Handy–Bessis bounds for a planar rotor in the potential 4 cos φ

A planar rotor has H = n² + V in units of its rotational constant, with V = 4 cos φ and n = −i d/dφ on functions of period 2π. Bound the lowest level, E₀.

Bounds, including derived ones, are rounded outwards (lower ones down, upper ones up). Widths come from the printed numbers.

The lowest state has no node, so cₜ = ∫ψ cos tφ dφ are the moments of a positive measure. For a test function h, (H − E)h = R with
  R = −h″ + (4 cos φ − E)h.
At E = E₀, ∫Rψ dφ = 0. Taking h = cos tφ gives
  2cₜ₊₁ + [t² − E]cₜ + 2cₜ₋₁ = 0
With c₀ = 1, in terms of E alone,
  c₁ = 0.25E
  c₂ = −1 − 0.125E + 0.125E²
  c₃ = (32 − 8E − 5E² + E³)/16
  c₄ = (−256 + 108E + 33E² − 14E³ + E⁴)/32
  c₅ = (3968 − 1952E − 400E² + 253E³ − 30E⁴ + E⁵)/64

Their Toeplitz matrix must be positive. Where that fails, some h has R > 0, which the integral above forbids at E₀. At E = −2.72,
  h = 13 − 15 cos φ + 5 cos 2φ − cos 3φ
  h″ = 15 cos φ − 20 cos 2φ + 9 cos 3φ
  R = 5.36 + 6.2 cos φ + 1.6 cos 2φ − 1.72 cos 3φ − 2 cos 4φ
R is positive, with minimum 0.13 at φ ≈ ±1.87. As h > 0 too, the local energy E + R/h exceeds E, and E₀ > −2.72 (Barta).
At E = −2.6,
  h = −9.6 + 15 cos φ − 4 cos 2φ + cos 3φ
  h″ = −15 cos φ + 16 cos 2φ − 9 cos 3φ
  R = 5.04 + 7.6 cos φ + 5.6 cos 2φ + 3.6 cos 3φ + 2 cos 4φ
R is positive, with minimum 0.10 at φ ≈ ±2.47. Here h changes sign at φ ≈ ±0.847. Kept only where h < 0, so that hR < 0, the test function is a trial state of energy below E, so E₀ < −2.6.
The table has the best bounds found as more moments are used, each with an exactly checked h. Diagonalization guides the search for E. The interval's width is relative to the first excitation energy, E₁ − E₀ ≈ 2.55.

moments up to | largest parity block | E₀ | width | seconds
harmonic 2 | 2 | [−3.6, 0.1] | 1.5 | 0.03
harmonic 4 | 3 | [−2.698, −2.610] | 0.035 | 0.03
harmonic 6 | 4 | [−2.65199, −2.65140] | 2.3×10⁻⁴ | 0.04
harmonic 8 | 5 | [−2.6516829, −2.6516817] | 4.7×10⁻⁷ | 0.05
harmonic 10 | 6 | [−2.65168231, −2.65168230] | 3.9×10⁻⁹ | 0.05

E₀ is concave in the coefficient of cos φ in V, with slope ⟨cos φ⟩. The same method gives E₀ ≥ −2.4059785 at 3.7 and E₀ ≥ −2.8994219 at 4.3. The chords to E₀ ≤ −2.65168230 at 4 put ⟨cos φ⟩ in [−0.8258, −0.8190], and diagonalization gives −0.8225.

Let E* be the lowest level for V = 2 cos φ. With test functions h,
  R = −h″ + (2 cos φ − E)h
  cₜ₊₁ + [t² − E]cₜ + cₜ₋₁ = 0
  c₁ = 0.5E
  c₂ = −1 − 0.5E + 0.5E²
  c₃ = 4 + 0.5E − 2.5E² + 0.5E³
At E = −1.085,
  h = 43 − 45 cos φ + 9 cos 2φ − cos 3φ
  h″ = 45 cos φ − 36 cos 2φ + 9 cos 3φ
  R = 1.655 + 1.175 cos φ − 0.235 cos 2φ − 1.085 cos 3φ − cos 4φ
R is positive, with minimum 0.29 at φ ≈ ±1.85. Also h > 0, so E* > −1.085.
At E = −1.056,
  h = −41.7 + 46 cos φ − 9 cos 2φ + cos 3φ
  h″ = −46 cos φ + 36 cos 2φ − 9 cos 3φ
  R = 1.9648 + 2.176 cos φ + 1.496 cos 2φ + 1.056 cos 3φ + cos 4φ
R is positive, with minimum 0.14 at φ ≈ ±2.43. Here h < 0, so the local energy E + R/h is below E, and E* < −1.056.
Moments up to harmonic 10 put E* in [−1.07012971, −1.07012970], and E* − E₀ in [1.58155259, 1.58155261].